Raising a lower bound with many small moment matrices: the π electrons of vinylborane with its C1–H4 and C1–H5 bonds stretched to 1.60 Å

Vinylborane (C₂H₅B, SMILES C=CB, with its heavy atoms numbered from the left), with its C1–H4 and C1–H5 bonds stretched from 1.08 to 1.60 Å. Bond lengths in Å: C1–C2 1.33. We keep 2 electrons in 3 delocalized RHF/cc-pVDZ orbitals, named by their main parts, and freeze the other 20. Filled in the mean field: 1 = p(C1) + p(C2) + p(B). Empty: 2 = p(C1) − p(B), 3 = p(C1) − p(C2) + p(B).

Let a_p and b_p remove an up and a down electron from orbital p, and E_pq = a_p†a_q + b_p†b_q. Then H = Σ h_pq E_pq + ½ Σ (pq|rs) (E_pq E_rs − δ_qr E_ps) is defined by these rounded integrals, with h_pq = h_qp and (pq|rs) = (qp|rs) = (rs|pq). Any others are set to zero. That can drop small repulsion integrals, apart from their mean field, which we add to h. With that and the rounding, this H is only a model of the active space. Energies are in millihartree.
h11 = −834, h22 = −469, h33 = −399, h12 = −34, h13 = 38, h23 = −117
(11|11) = 433, (11|22) = 318, (11|33) = 403, (22|22) = 373, (22|33) = 347, (33|33) = 420
(12|12) = 65, (13|13) = 92, (23|23) = 104
(11|12) = 34, (11|13) = −38, (11|23) = 83, (22|12) = −10, (22|13) = 13, (22|23) = −28, (33|13) = −52, (33|23) = 39
(12|13) = 49, (12|23) = 62, (13|23) = 4

E₀ is the lowest energy of this finite-basis H for 2 electrons with total spin 0. ⟨H⟩ is linear in the moments γ_pq = ⟨E_pq⟩ and Γ(pq|rs) = ⟨E_pq E_rs⟩ − δ_qr γ_ps, the spin-free one- and two-electron reduced density matrices (RDMs). As H is real, we can take the state to be real, with γ_pq = γ_qp and Γ(pq|rs) = Γ(rs|pq) = Γ(qp|sr). Minimizing ⟨H⟩ over all values of the moments that meet a chosen set of necessary conditions is a semidefinite program, and gives a lower bound (the variational 2-RDM method, or bootstrap).

Our operators are the excitations E_pq, the triplet excitations M_pq = √6 b_p†a_q, the singlet pairs S_pq = b_q a_p + b_p a_q, the triplet pairs T_pq = √6 a_q a_p, the hole pairs S† and T†, and c_p = √2 a_p and c†. The square roots only clear fractions. Averaging a state over all directions of its spin leaves γ and Γ unchanged, so we always do so, for trial states too. Then γ and Γ determine the averages of our operators' products. Normal ordering gives
⟨E_pq†E_rs⟩ = δ_pr γ_qs + Γ(qp|rs)
⟨M_pq†M_rs⟩ = 3δ_pr γ_qs − Γ(qp|rs) − 2Γ(qs|rp)
⟨S_pq†S_rs⟩ = Γ(pr|qs) + Γ(ps|qr)
For holes, add 2δ_pq w_rs + 2δ_rs w_pq − δ_ps w_rq − δ_rq w_ps to each Γ(pq|rs), where w = δ − γ.

The N-representability conditions that we impose are:
- Sum rules, two for the number of electrons and one for the total spin: R = Σ γ_pp − 2, R_pq = Σ_r Γ(pq|rr) − γ_pq and V_pq = Σ_r Γ(pr|rq) − γ_pq are zero.
- Box bounds: 0 ≤ γ_pp ≤ 2, 0 ≤ Γ(pp|qq) ≤ 4, and any other γ is within ±1 and Γ within ±2.
- ⟨A†A⟩ ≥ 0 for each single operator A above.
- The square O†O has ⟨O†O⟩ ≥ 0 for every real combination O of the operators in a chosen basis, so that their moment matrix ⟨A†B⟩ is positive semidefinite. It has a block for each type of operator, and the constant 1 counts as type E. Complete blocks give the P (S, T), Q (S†, T†) and G (E, M) conditions. With only two electrons, P alone would already be exact.

This H is small enough to diagonalize, so we do that first. To make a trial state, we take the main kets of the exact lowest state, and optimize and round their amplitudes. This trial state, which we don't normalize, gives an upper bound. In its kets, pq creates the singlet pair a_p†b_q† + a_q†b_p†, and pp creates a_p†b_p†.
ψ = 100|11⟩ − 11|22⟩ − 11|33⟩ − 9|23⟩
Its energy is U ≈ −1260.726, and its correlation energy, counted from its first ket, is 26. The orbitals hold 1.92, 0.04 and 0.04 electrons. By the gap we mean U minus the lower bound, and by a gain or loss a rise or fall of the lower bound. We also solve with complete blocks beforehand, and use that bound and E₀ to judge our progress and decide when to stop.

We start with an empty basis. The bound is then −3757.

Small matrices are cheaper than large ones, so instead of enlarging that basis we now choose small sets of operators of one type, and require each set's own moment matrix to be positive semidefinite. Sets may overlap. A step can start a new set, extend one, or merge two, and its cost is the number of new entries below the diagonal. At each step we look for moves that would rule out the current minimizer, and shortlist them by cheap estimates that use ψ. We try each candidate by solving again, and keep the one that gains most for its cost. Those that we show or work through are picked afterwards: the best of each sort of move, and a random sample of the others. Choices are made before rounding, and ties or very near ties are broken arbitrarily. Gains, losses and computed bounds follow from the rounded gaps, so a very small gain or loss shows as zero. Moments, matrix entries, weights and other diagnostics are each rounded from unrounded values, so they can disagree in the last digits, or show as zero when small. Numbers are computed in floating point unless they are called proved. Proved bounds are rounded outwards, and the windows between them come from the printed numbers, as do percentages. By the minimizer we mean the optimal moments, taken near their analytic centre if they aren't unique.

Step 1, showing only what we keep:
step | gap | choice | cost | gain
1 | 2496 | start {M12, M13} | 1 | 498

The dual solution is a certificate: it writes ⟨H⟩ as the bound plus nonnegative terms, such as weighted squares. A term's slack is its value in ψ, so the slacks add up to the gap and show where the bound, or ψ, falls short. In a tight certificate, an operator's square can therefore have a large weight only if the operator nearly annihilates ψ. A certificate's split into squares isn't unique, so squares that we quote in different places can come from different splits.

Step 2. The gap is 1998. We try 22 candidates, and show 7.
Terms with most slack, taking at most one from each block: 124(2 + Γ(12|32)) has 248; 113(2 + Γ(12|23)) has 226; 113(2 + Γ(13|22)) has 226.
The minimizer has Γ(23|23) = −2 (0.02 in ψ; coefficient 104 in ⟨H⟩, counting every term with this moment), γ22 = 0, γ33 = 0, Γ(22|33) = 0 and Γ(23|32) = 0. For O = M23 − M32,
⟨O†O⟩ = [3γ33 − 2Γ(22|33) − Γ(23|32)] + [3γ22 − 2Γ(22|33) − Γ(23|32)] + 6Γ(23|23) = 0.00 + 0.00 − 12.00 = −12.00, against 0.3 in ψ.
candidate | a violated O | ⟨O†O⟩ | in ψ | cost | gain
add M22 to {M12, M13} | M12 + M22 | −12 | 0.2 | 2 | 568
start {E13, E22} | E13 + E22 | −4.0 | 0.10 | 1 | 452
start {E22, E32} | E22 − E32 | −4.0 | 0.08 | 1 | 268
start {M12, M22} | M12 + M22 | −12 | 0.2 | 1 | 116
start {M13, M32} | M13 − M32 | −12 | 0.2 | 1 | 16
start {M23, M32} | M23 − M32 | −12 | 0.3 | 1 | 208
start {S13, S22} | S13 + S22 | −8.0 | 0.05 | 1 | 248
We start {E13, E22}.

Step 3. The gap is 1546. We try 22 candidates, and show 6.
The off-diagonal moments that lower the minimizer's energy most, relative to ψ, are Γ(12|32) = −2 (0.00 in ψ; coefficient 124 in ⟨H⟩), Γ(23|23) = −2 (0.02 in ψ; coefficient 104 in ⟨H⟩), Γ(13|33) = 2 (0.00 in ψ; coefficient −104 in ⟨H⟩) and Γ(12|13) = −2 (−0.17 in ψ; coefficient 98 in ⟨H⟩).
The minimizer has Γ(23|23) = −2 (0.02 in ψ; coefficient 104 in ⟨H⟩), γ22 = 0, γ33 = 0 and Γ(23|32) = 0. For O = E23 + E32,
⟨O†O⟩ = [γ33 + Γ(23|32)] + [γ22 + Γ(23|32)] + 2Γ(23|23) = 0.00 + 0.00 − 4.00 = −4.00, against 0.16 in ψ.
candidate | a violated O | ⟨O†O⟩ | in ψ | cost | gain
add M31 to {M12, M13} | M12 − 0.6 M31 | −5.0 | 1.6 | 2 | 321
start {E23, E32} | E23 + E32 | −4.0 | 0.16 | 1 | 208
start {M11, M13} | M11 − M13 | −12 | 0.1 | 1 | 56
start {M22, M23} | M22 + M23 | −18 | 0.2 | 1 | 194
start {M22, M32} | M22 + M32 | −12 | <0.1 | 1 | 268
start {S11†, S23†} | S11† + 0.8 S23† | −5.1 | 0.85 | 1 | 178
We start {M22, M32}.

Step 4. The gap is 1278. We try 22 candidates, and show 4.
Terms with most slack: 124(2 + Γ(12|32)) has 248; 104(2 + Γ(23|23)) has 210; 98(2 + Γ(12|13)) has 179.
candidate | a violated O | ⟨O†O⟩ | in ψ | cost | gain
add M31 to {M12, M13} | M12 − 0.6 M31 | −5.0 | 1.6 | 2 | 315
start {E12, E23} | E12 + E23 | −4.0 | 0.09 | 1 | 248
start {M13, M21} | M13 − 0.6 M21 | −5.0 | 1.6 | 1 | 176
start {M21, M32} | M32 − 0.6 M21 | −5.0 | 2.1 | 1 | 202
We start {E12, E23}.

Step 5. The gap is 1030. We try 23 candidates, and show 7.
Slack in each block or other part of the certificate, leaving out any that rounds to zero: box bounds 1010, single operators 2, E 18.
Off the diagonal, the energy is lowered most by Γ(23|23) = −2 (0.02 in ψ; coefficient 104 in ⟨H⟩), Γ(13|33) = 2 (0.00 in ψ; coefficient −104 in ⟨H⟩) and Γ(12|13) = −2 (−0.17 in ψ; coefficient 98 in ⟨H⟩).
The minimizer has Γ(11|12) = −2 (0.00 in ψ; coefficient 68 in ⟨H⟩), γ12 = 1 (0.00 in ψ; coefficient −68 in ⟨H⟩), γ11 = 2, γ22 = 0, Γ(11|11) = 2, Γ(11|22) = 0 and Γ(12|21) = 0. For O = S11† + S12†,
⟨O†O⟩ = [4 − 4γ11 + 2Γ(11|11)] + [2 − γ11 − γ22 + Γ(11|22) + Γ(12|21)] + 2[2Γ(11|12) − 2γ12] = 0.00 + 0.00 − 12.00 = −12.00, against 0.2 in ψ.
candidate | a violated O | ⟨O†O⟩ | in ψ | cost | gain
add M31 to {M12, M13} | M12 − 0.6 M31 | −5.0 | 1.6 | 2 | 277
start {E13, E21} | E13 + 0.6 E21 | −1.7 | 0.52 | 1 | 141
start {M13, M31} | M13 − 0.6 M31 | −5.0 | 1.4 | 1 | 149
start {S11, S22, S33} | S22 + S33 + 0.7 S11 | −17 | 0.9 | 3 | 473
start {S11, S23} | S23 + 0.6 S11 | −3.4 | 1.0 | 1 | 166
start {S22, S33} | S22 + S33 | −8.0 | 0.19 | 1 | 193
start {S11†, S12†} | S11† + S12† | −12 | 0.2 | 1 | 174
We start {S22, S33}.

Step 6. The gap is 837. We try 23 candidates, and show 6.
Terms with most slack: 98(2 + Γ(12|13)) has 179; 92(2 + Γ(13|13)) has 165; 60(2 + Γ(11|12)) has 120.
The minimizer has Γ(12|31) = −1.75 (0.00 in ψ; coefficient 98 in ⟨H⟩), γ11 = 0.24 (1.92 in ψ), Γ(11|23) = −1.75 (0.00 in ψ; coefficient 166 in ⟨H⟩), γ33 = 0.68, Γ(11|11) = 0, Γ(22|33) = 0 and Γ(23|32) = 0. For O = M11 − 0.9 M23,
⟨O†O⟩ = [3γ11 − 3Γ(11|11)] + 0.81[3γ33 − 2Γ(22|33) − Γ(23|32)] + 1.8[Γ(11|23) + 2Γ(12|31)] = 0.72 + 1.65 − 9.45 = −7.08, against 0.06 in ψ.
candidate | a violated O | ⟨O†O⟩ | in ψ | cost | gain
add S11 to {S22, S33} | S11 + 0.8 S33 | −5.5 | 3.2 | 2 | 280
start {E12, E13, E31} | E13 + E31 + 0.9 E12 | −11 | 1.3 | 3 | 268
start {M11, M23} | M11 − 0.9 M23 | −7.1 | 0.06 | 1 | 38
start {M11, M32} | M11 − 0.8 M32 | −5.6 | 0.04 | 1 | 33
start {S11, S23} | S11 + S23 | −8.0 | 3.2 | 1 | 174
start {S11†, S12†, S23†} | S11† + S12† + 0.9 S23† | −19 | 1.2 | 3 | 329
We start {S11, S23}.

Step 7. The gap is 663. We try 22 candidates, and show 5.
Off the diagonal, the energy is lowered most by Γ(11|23) = −1.39 (0.00 in ψ; coefficient 166 in ⟨H⟩), Γ(13|33) = 2 (0.00 in ψ; coefficient −104 in ⟨H⟩), Γ(13|13) = −2 (−0.21 in ψ; coefficient 92 in ⟨H⟩) and Γ(12|31) = −1.39 (0.00 in ψ; coefficient 98 in ⟨H⟩).
candidate | a violated O | ⟨O†O⟩ | in ψ | cost | gain
add S11 to {S22, S33} | S33 + 0.8 S11 | −4.6 | 1.8 | 2 | 274
start {E12, E21} | E12 + 0.8 E21 | −1.9 | 0.93 | 1 | 71
start {M11, M12} | M11 − 0.9 M12 | −15 | 0.1 | 1 | 168
start {M11, M21} | M11 − 0.7 M21 | −6.7 | 2.8 | 1 | 101
start {S11†, S33†} | S11† + 0.8 S33† | −2.8 | 2.0 | 1 | 65
We start {M11, M12}.

Step 8. The gap is 495. We try 23 candidates, and show 7.
The minimizer has Γ(12|31) = −1.52 (0.00 in ψ; coefficient 98 in ⟨H⟩), γ11 = 0.77 (1.92 in ψ), Γ(11|23) = −1.52 (0.00 in ψ; coefficient 166 in ⟨H⟩), γ33 = 0.44, Γ(11|11) = 0.60, Γ(22|33) = 0.15 and Γ(23|32) = 0.15. For O = M11 − M23,
⟨O†O⟩ = [3γ11 − 3Γ(11|11)] + [3γ33 − 2Γ(22|33) − Γ(23|32)] + 2[Γ(11|23) + 2Γ(12|31)] = 0.51 + 0.87 − 9.12 = −7.74, against 0.07 in ψ.
candidate | a violated O | ⟨O†O⟩ | in ψ | cost | gain
add S11 to {S22, S33} | S33 + 0.9 S11 | −5.7 | 2.4 | 2 | 282
start {E12, E21} | E12 + E21 | −2.1 | 1.5 | 1 | 60
start {M11, M23} | M11 − M23 | −7.7 | 0.07 | 1 | 37
start {M12, M22} | M22 + 0.9 M12 | −8.3 | 0.14 | 1 | 43
start {M22, M23} | M22 + M23 | −6.9 | 0.23 | 1 | 34
start {S11, S33} | S33 + 0.9 S11 | −5.7 | 2.4 | 1 | 139
start {S11†, S22†} | S11† + S22† | −4.1 | 3.2 | 1 | 61
We add S11 to {S22, S33}.

Step 9. The gap is 212.8. We try 21 candidates, and show 5.
Slack by part: box bounds 159, E 18, M 1, S 35.
Terms with most slack: 28(2 − Γ(12|22)) has 56; 28(2 − Γ(13|33)) has 56; 30(1 + γ23) has 31.
Off the diagonal, the energy is lowered most by Γ(11|23) = −1.27 (0.00 in ψ; coefficient 166 in ⟨H⟩), Γ(13|33) = 2 (0.00 in ψ; coefficient −104 in ⟨H⟩) and Γ(12|31) = −1.27 (0.00 in ψ; coefficient 98 in ⟨H⟩).
candidate | a violated O | ⟨O†O⟩ | in ψ | cost | gain
merge {M12, M13} and {M11, M12} | M11 − 0.9 M13 | −8.2 | 0.09 | 1 | 40.5
add E12 to {E13, E22} | E12 + E13 | −3.9 | 0.15 | 2 | 66.7
add M33 to {M12, M13} | M13 + M33 | −11 | 0.2 | 2 | 106.5
start {M13, M23} | M13 − M23 | −10 | 0.2 | 1 | 47.3
start {S13, S33} | S13 − S33 | −7.8 | 0.05 | 1 | 55.6
We start {S13, S33}.

Step 10. The gap is 157.2. We try 21 candidates, and show 8.
Slack by part: box bounds 103, E 17, M 1, S 36.
Terms with most slack: 28(2 − Γ(12|22)) has 56; 30(1 + γ23) has 31.
candidate | a violated O | ⟨O†O⟩ | in ψ | cost | gain
add E12 to {E13, E22} | E12 + E13 | −3.9 | 0.15 | 2 | 66.0
add M22 to {M12, M13} | M12 + M22 | −10 | 0.2 | 2 | 82.7
start {E12, E13} | E12 + E13 | −3.9 | 0.15 | 1 | 29.3
start {M12, M22} | M12 + M22 | −10 | 0.2 | 1 | 48.5
start {M22, M23} | M22 + M23 | −6.5 | 0.23 | 1 | 32.1
start {S12, S22} | S12 − S22 | −7.5 | 0.05 | 1 | 52.8
start {S13, S23} | S13 + S23 | −7.2 | 0.03 | 1 | 50.3
start {c2, c3} | c3 + 0.9 c2 | −1.3 | 0.14 | 1 | 20.5
We start {S12, S22}.

Step 11. The gap is 104.4. We try 19 candidates, and show 6.
Slack by part: box bounds 47, E 17, M 1, S 39.
The minimizer has Γ(11|23) = −1.28 (0.00 in ψ; coefficient 166 in ⟨H⟩) and Γ(12|31) = −1.28 (0.00 in ψ; coefficient 98 in ⟨H⟩). For A = S12† and B = S13†,
⟨A†A⟩ = 2 − γ11 − γ22 + Γ(11|22) + Γ(12|21) = 0.37
⟨A†B⟩ = −γ23 + Γ(11|23) + Γ(12|31) = −1.56, ⟨B†B⟩ = 2 − γ11 − γ33 + Γ(11|33) + Γ(13|31) = 0.44
So O = A + B has ⟨O†O⟩ = −2.3, against less than 0.01 in ψ.
candidate | a violated O | ⟨O†O⟩ | in ψ | cost | gain
add M13 to {M22, M32} | M13 − M32 | −10 | 0.2 | 2 | 40.2
start {S12, S13} | S12 + S13 | −5.0 | 0 | 1 | 37.1
start {S12, S33} | S12 + S33 | −7.7 | 0.05 | 1 | 15.3
start {S12†, S13†} | S12† + S13† | −2.3 | <0.01 | 1 | 32.6
start {S12†, S33†} | S12† + 0.7 S33† | −3.6 | 1.9 | 1 | 11.5
start {T12†, T13†} | T12† − 0.9 T13† | −3.7 | 0.42 | 1 | 19.7
We start {S12, S13}.

Step 12. The gap is 67.3. We try 18 candidates, and show 9.
Off the diagonal, the energy is lowered most by Γ(12|32) = −0.38 (0.00 in ψ; coefficient 124 in ⟨H⟩), Γ(12|23) = −0.36 (0.00 in ψ; coefficient 124 in ⟨H⟩) and γ23 = 0.21 (0.04 in ψ; coefficient −234 in ⟨H⟩).
The minimizer has Γ(13|23) = −2 (0.00 in ψ; coefficient 8 in ⟨H⟩), γ22 = 0.39, γ33 = 0.20, Γ(11|33) = 0.01, Γ(13|31) = 0.01, Γ(22|33) = 0.10 and Γ(23|32) = 0.10. For O = M13 − M32,
⟨O†O⟩ = [3γ33 − 2Γ(11|33) − Γ(13|31)] + [3γ22 − 2Γ(22|33) − Γ(23|32)] + 6Γ(13|23) = 0.57 + 0.87 − 12.00 = −10.56, against 0.2 in ψ.
candidate | a violated O | ⟨O†O⟩ | in ψ | cost | gain
merge {M12, M13} and {M22, M32} | M13 − M32 − 0.3 M22 | −12 | 0.2 | 4 | 54.6
merge {S11, S22, S33} and {S12, S22} | S12 + S33 | −7.7 | 0.05 | 2 | 16.6
merge {S13, S33} and {S12, S13} | S12 + S33 | −7.7 | 0.05 | 1 | 15.3
merge {S13, S33} and {S12, S22} | S12 + S33 − 0.1 S22 | −7.8 | 0.04 | 4 | 42.7
add M13 to {M22, M32} | M13 − M32 | −11 | 0.2 | 2 | 37.7
add S12 to {S11, S22, S33} | S12 + S33 | −7.7 | 0.05 | 3 | 16.6
add S12 to {S13, S33} | S12 + S33 | −7.7 | 0.05 | 2 | 15.3
start {M13, M32} | M13 − M32 | −11 | 0.2 | 1 | 14.1
start {S12, S33} | S12 + S33 | −7.7 | 0.05 | 1 | 15.3
We add M13 to {M22, M32}.

Step 13. The gap is 29.63. We try 21 candidates, and show 8.
Slack by part: E 6.1, M 7.7, S 15.8.
Terms with most slack: the square of S23 + 0.24 S11 with weight 100 has 9; the square of M13 − 0.85 M22 + … with weight 42 has 6; the square of E23 + 0.8 E12 with weight 77 has 6.
candidate | a violated O | ⟨O†O⟩ | in ψ | cost | gain
merge {M12, M13} and {M13, M22, M32} | M12 − M13 − 0.8 M32 + 0.3 M22 | −1.4 | 0.08 | 2 | 16.93
merge {S11, S22, S33} and {S13, S33} | S13 + 0.9 S22 | −1.0 | 0.04 | 2 | 21.09
merge {S12, S22} and {S12, S13} | S13 + 0.9 S22 | −1.0 | 0.04 | 1 | 20.78
add M11 to {M12, M13} | M11 + M13 − 0.9 M12 | −1.4 | 0.01 | 2 | 13.86
add M23 to {M12, M13} | M23 − 0.9 M12 | −1.1 | 0.16 | 2 | 18.44
add M12 to {M13, M22, M32} | M12 − M32 − 0.9 M13 | −1.4 | 0.08 | 3 | 16.93
add S22 to {S13, S33} | S13 + 0.9 S22 | −1.0 | 0.04 | 2 | 21.09
start {S13, S22} | S13 + 0.9 S22 | −1.0 | 0.04 | 1 | 20.78
We merge {S12, S22} and {S12, S13}.

Step 14. The gap is 8.85. We try 18 candidates, and show 8.
Slack by part: M 6.3, S 2.6.
Terms with most slack: the square of M22 − 0.82 M13 + … with weight 45 has 5.5.
Off the diagonal, the energy is lowered most by Γ(12|23) = −0.06 (0.00 in ψ; coefficient 124 in ⟨H⟩), Γ(12|13) = −0.23 (−0.17 in ψ; coefficient 98 in ⟨H⟩) and γ23 = 0.062 (0.038 in ψ; coefficient −234 in ⟨H⟩).
candidate | a violated O | ⟨O†O⟩ | in ψ | cost | gain
merge {M12, M13} and {M11, M12} | M11 + 0.9 M13 − 0.8 M12 | −0.37 | 0.004 | 1 | 4.24
merge {M11, M12} and {M13, M22, M32} | M13 − 0.9 M12 + 0.8 M32 − 0.3 M22 | −0.47 | 0.082 | 6 | 7.10
merge {S13, S33} and {S12, S13, S22} | S12 − 0.9 S33 + 0.1 S22 | −0.12 | 0.030 | 2 | 2.45
add M11 to {M12, M13} | M11 + 0.9 M13 − 0.8 M12 | −0.37 | 0.004 | 2 | 4.24
add M32 to {M12, M13} | M12 − M13 − M32 | −0.53 | 0.074 | 2 | 5.14
add S12 to {S13, S33} | S12 − 0.8 S33 | −0.11 | 0.030 | 2 | 2.45
add S23 to {S12, S13, S22} | S12 + S23 − 0.8 S22 | −0.32 | <0.001 | 3 | 8.34
start {S12, S23} | S12 + 0.9 S23 | −0.12 | 0.025 | 1 | 5.65
We start {S12, S23}.

Step 15. The gap is 3.20. We try 19 candidates, and show 5.
Slack by part: M 0.81, S 2.39.
Terms with most slack: the square of S12 + 0.88 S23 with weight 62 has 1.5; the square of M11 − 0.53 M12 with weight 19 has 0.6; the square of S13 + 0.32 S22 − 0.23 S12 with weight 97 has 0.5.
Off the diagonal, the energy is lowered most by Γ(12|12) = −0.26 (−0.21 in ψ; coefficient 65 in ⟨H⟩), Γ(12|23) = −0.016 (0.000 in ψ; coefficient 124 in ⟨H⟩) and Γ(11|12) = −0.023 (0.000 in ψ; coefficient 68 in ⟨H⟩).
The minimizer has Γ(22|23) = 0.040 (0.019 in ψ; coefficient −56 in ⟨H⟩), Γ(22|22) = 0.036, Γ(22|33) = 0.018, Γ(23|23) = 0.029, Γ(23|32) = 0.018, Γ(23|33) = 0.007 and Γ(33|33) = 0.02. For O = S22 − S23 − 0.5 S33,
⟨O†O⟩ = 2Γ(22|22) + [Γ(22|33) + Γ(23|32)] + 0.5Γ(33|33) − 4Γ(22|23) − 2Γ(23|23) + 2Γ(23|33) = 0.072 + 0.036 + 0.010 − 0.160 − 0.058 + 0.014 = −0.086, against 0.0047 in ψ.
candidate | a violated O | ⟨O†O⟩ | in ψ | cost | gain
merge {M12, M13} and {M11, M12} | M11 − 0.9 M12 + 0.9 M13 | −0.17 | 0.004 | 1 | 1.59
merge {S11, S23} and {S11, S22, S33} | S22 − S23 − 0.5 S33 | −0.086 | 0.0047 | 2 | 1.10
add S33 to {S11, S23} | S23 + S33 + 0.2 S11 | −0.054 | 0 | 2 | 0.72
add S23 to {S12, S13, S22} | S23 − 0.9 S22 + 0.8 S12 | −0.15 | <0.001 | 3 | 2.69
start {S22, S23} | S23 − 0.8 S22 | −0.046 | <0.0001 | 1 | 0.95
We merge {M12, M13} and {M11, M12}.

Step 16, showing only what we keep:
step | gap | choice | cost | gain
16 | 1.611 | merge {S12, S13, S22} and {S12, S23} | 2 | 1.215

We stop here, because the gap meets our target of 0.541. We did try 21 more candidates, which would have gained up to 0.172, but we leave them out. We end with 8 sets and 19 entries, for which the bound is −1261.122 and the gap is 0.396:
set | loss if removed
E13, E22 | 0.000
E12, E23 | 0.000
M13, M22, M32 | 15.97
M11, M12, M13 | 151.1
S11, S23 | 187.5
S11, S22, S33 | 504
S13, S33 | 0.002
S12, S13, S22, S23 | 100.5
Merging all the sets of each type would take 31 entries and leave a gap of 0.224.

Completing every block, which gives all of P, Q and G, would leave a gap of 0.224. Adding the T1 and T2 conditions as well, ⟨O†O + OO†⟩ ≥ 0 for every cubic O, would leave 0.224.

For a proof in whole numbers, we take the conditions that we chose, and leave out operators or split blocks wherever that loses little. We then search for whole numbers near their sum-of-squares certificate for 400⟨H⟩, by lattice reduction and simulated annealing, having found nothing good enough for 20⟨H⟩, 40⟨H⟩ or 100⟨H⟩. Each Gram matrix Z below is given by its lower triangle. It is positive semidefinite, since in Gaussian elimination every pivot is positive, and so Σ Z_AB ⟨A†B⟩ ≥ 0.

M22: 6374
M32: 4546 3246
M13: −747 −533 89
Pivots: 6374, 3.7, 1.4

M13: 10719
M12: −10400 10094
M11: −1867 1804 543
Pivots: 10719, 3.5, 202

S23: 115724
S11: 9800 830
Pivots: 115724, 0.09

S33: 72101
S22: 10400 45434
S11: 9200 6500 1783
Pivots: 72101, 43934, 0.002

S13: 103390
S12: 3000 52824
S23: −8706 24280 12188
S22: 12400 −11506 −6581 4169
Pivots: 103390, 52737, 43, 5.2

Sum rules: −252226 R + 77726 R11 + 17412 R12 − 39654 R13 + 16523 R22 + 18800 R23 + 857 R33 + 5277 V11 + 20612 V12 − 1948 V13 − 22007 V22 + 12400 V23 − 61059 V33
Subtract the averages of all these from 400⟨H⟩. For example, these coefficients of 400⟨H⟩ split as follows:
γ12: −27200 = 10824 (M) − 38024 (sum rules)
γ13: 30400 = −11202 (M) + 41602 (sum rules)
γ23: −93600 = −62400 (M) − 31200 (sum rules)
Γ(12|12): 26000 = 26000 (S)
Γ(12|13): 39200 = 39200 (S)
Γ(13|13): 36800 = 36800 (S)
Γ(22|23): −22400 = −27276 (M) − 26324 (S) + 31200 (sum rules)
Γ(23|23): 41600 = 41600 (S)
Γ(23|32): 41600 = −3246 (M) + 127912 (S) − 83066 (sum rules)
Γ(23|33): 31200 = 31200 (sum rules)
The remainder is −504452 + 315Γ(11|22) + 843Γ(11|33) + 2Γ(13|23) + 2Γ(13|33), which by the box bounds is at least −504460.
So E₀ ≥ −504460/400. The computed bound was −1261.122, so this shorter proof gives up 0.028.

With the trial state, we have proved −1261.150 ≤ E₀ ≤ −1260.726, a window of 0.424, or 1.6% of ψ's correlation energy. Our earlier diagonalization gave E₀ ≈ −1260.951, so the lower bound is off by 0.199 and the upper by 0.225.